Magnetization steps of spins 1/2 on a 16-site fragment of the triangular lattice

All 16 sites have spin s = 1/2. H = Σ J Sᵢ·Sⱼ over 25 bonds:
J = 1 on the path 3–4–…–7, the path 10–11–…–14, 1–3, 1–4, 2–6, 2–7, 4–8, 5–8, 5–9, 6–9, 8–9, 8–11, 8–12, 9–12, 9–13, 10–15, 11–15, 13–16, 14–16
Bound the lowest energy E(S) of each total spin. With M the total Sᶻ, which M are provably the ground state's in H − hM?

Bounds on E(S) are rounded outwards (lower ones down, upper ones up), and the largest ε is rounded up. Gaps, steps and percentages come from the printed numbers.

The polarized state has E(8) = 25×0.25 = 6.25. A magnon Σ uᵢS⁻ᵢ lowers this by ε if εuᵢ = Σⱼ J sⱼ(uᵢ − uⱼ). Here Σⱼ J sⱼ is 1 on {1,2,3,7,10,14,15,16}, 2 on {4,5,6,11,12,13} and 2.5 on {8,9}, which leads to ε(ε − 3/2)⁵(ε − 3)(ε² − (5/2)ε + 1/2)(ε² − 3ε + 1/2)(ε² − (7/2)ε + 2)(ε³ − (11/2)ε² + (15/2)ε − 5/4) = 0. The largest ε is the top root of ε³ − (11/2)ε² + (15/2)ε − 5/4, just under 3.4055. Magnons are bosons whose hard cores and SᶻSᶻ repulsion (J > 0) only raise the energy, so E(8 − k) ≥ 6.25 − 3.4055k, and ε is the saturation field.

For S = 4, split H − (75/46)M into solvable pieces, whose minima add up to a lower bound. S(A) sums the spins on the sites A, and a ⊗ b → c gives the sizes of two spins and of their sum. M′ is a piece's own M:
  (7/23) S₁·S₃ − (7/23)M′ is least at 1/2 ⊗ 1/2 → 0: (7/23)×(−3/4) − (7/23)×0 = −21/92; likewise S₂·S₇, S₁₀·S₁₅ and S₁₄·S₁₆
  (5/46) S₈·S₉ − (5/46)M′ is least at 1/2 ⊗ 1/2 → 0: (5/46)×(−3/4) − (5/46)×0 = −15/184
  (13/92) S₄·S(1,3,5) − (13/46)M′ is least at 1/2 ⊗ 3/2 → 1: (13/92)×(−5/4) − (13/46)×1 = −169/368; likewise S₆·S(2,5,7), S₁₁·S(10,12,15) and S₁₃·S(12,14,16)
  (15/92) S₄·S(1,3,5,8) is least at 1/2 ⊗ 2 → 3/2: (15/92)×(−3/2) = −45/184; likewise S₆·S(2,5,7,9), S₁₁·S(8,10,12,15) and S₁₃·S(9,12,14,16)
  (13/92) S₈·S(4,9,11) is least at 1/2 ⊗ 3/2 → 1: (13/92)×(−5/4) = −65/368; likewise S₉·S(6,8,13)
  (8/23) S(1,3,4)² − (24/23)M′ is least at spin 1/2: (8/23)×(3/4) − (24/23)×(1/2) = −6/23; likewise S(2,6,7)², S(10,11,15)² and S(13,14,16)²
  (8/23) S(4,5,8)² − (7/23)M′ is least at spin 1/2: (8/23)×(3/4) − (7/23)×(1/2) = 5/46; likewise S(5,6,9)², S(8,11,12)² and S(9,12,13)²
  (7/46) S(5,8,9)² − (21/46)M′ is least at spin 1/2: (7/46)×(3/4) − (21/46)×(1/2) = −21/184; likewise S(8,9,12)²
Bonds in several pieces get their full J: 16/23 + 7/23 = 1 on 1–3, 5–8; 16/23 + 15/92 + 13/92 = 1 on 1–4, 4–5, 4–8; 2×7/23 + 2×13/92 + 5/46 = 1 on 8–9 (and bonds equivalent by symmetry). The pieces' fields total 24/23 + 7/23 + 13/46 = 75/46 on 1, 2, 3, 4, 6, 7, 10, 11, 13, 14, 15, 16; 21/46 + 2×7/23 + 2×13/46 = 75/46 on 5, 12; 2×21/46 + 2×7/23 + 5/46 = 75/46 on 8, 9. Subtract the squares' s(s+1) terms, 639/92. The sum is −4×21/92 − 15/184 − 4×169/368 − 4×45/184 − 2×65/368 − 4×6/23 + 4×5/46 − 2×21/184 − 639/92 = −1099/92, so at M = S, E(S) ≥ −1099/92 + (75/46)S.

A moment bound minimizes ⟨H⟩ requiring only ⟨O†O⟩ ≥ 0 for spin polynomials O of a given degree (at degree 3, scalars and vectors on connected sites), and that S² acts as S(S+1) in the moments used. From degree 2 it also uses two facts about a sector's lowest state: ⟨[H, Sᵢ·Sⱼ×Sₖ]⟩ = 0, and ⟨[O, [H, O]]⟩ ≥ 0 for O = Σ c Sᵢ·Sⱼ. At S = 4 the sizes are 22 (<0.1 s), 538 (1 s) and 1125 (2 s) moments. Certified bounds on E(S), with the pieces retuned for each S:
S | multiplets | magnons ≥ | pieces ≥ | degree 1 ≥ | degree 2 ≥ | degree 3 ≥ | trial ≤
7 | 15 | 2.844 | 2.555 | −4.827 | 2.844 | 2.844 | 2.845
6 | 104 | −0.561 | −0.657 | −6.719 | 0.118 | 0.221 | 0.233
5 | 440 | −3.967 | −3.443 | −7.798 | −2.183 | −2.062 | −2.006
4 | 1260 | −7.372 | −5.424 | −8.565 | −4.107 | −4.004 | −3.981
3 | 2548 | −10.778 | −6.706 | −9.120 | −5.197 | −5.014 | −4.960
2 | 3640 | −14.183 | −6.750 | −9.462 | −5.820 | −5.647 | −5.546
1 | 3432 | −17.589 | −6.750 | −9.585 | −6.197 | −6.113 | −6.111
0 | 1430 | −20.994 | −6.750 | −9.493 | −6.275 | −6.262 | −6.261

Relative to the spectrum's width, about 6.25 + 6.261 = 12.511, the worst gaps to the trial energies are 118% for magnons (at S = 0), 14% for pieces (at S = 3), 61% for degree 1 (at S = 7), 2.2% for degree 2 (at S = 2) and 0.81% for degree 3 (at S = 2).

M = S is lowest wherever its trial energy − hS is below the lower bound − hS′ of every other spin S′. That proves these steps below saturation:
  M = 0 between h = 0 and −6.113 + 6.261 = 0.148
  M = 1 between h = −6.111 + 6.262 = 0.151 and −5.647 + 6.111 = 0.464
  M = 3 between h = −4.96 + 5.647 = 0.687 and −4.004 + 4.96 = 0.956
  M = 4 between h = −3.981 + 5.014 = 1.033 and −2.062 + 3.981 = 1.919
  M = 5 between h = −2.006 + 4.004 = 1.998 and 0.221 + 2.006 = 2.227
  M = 6 between h = 0.233 + 2.062 = 2.295 and 2.844 − 0.233 = 2.611
  M = 7 between h = 2.845 − 0.221 = 2.624 and 6.25 − 2.845 = 3.405
The widest of these, at 1/2 of the full M, spans 26% of the saturation field. The table leaves M = 2 undecided.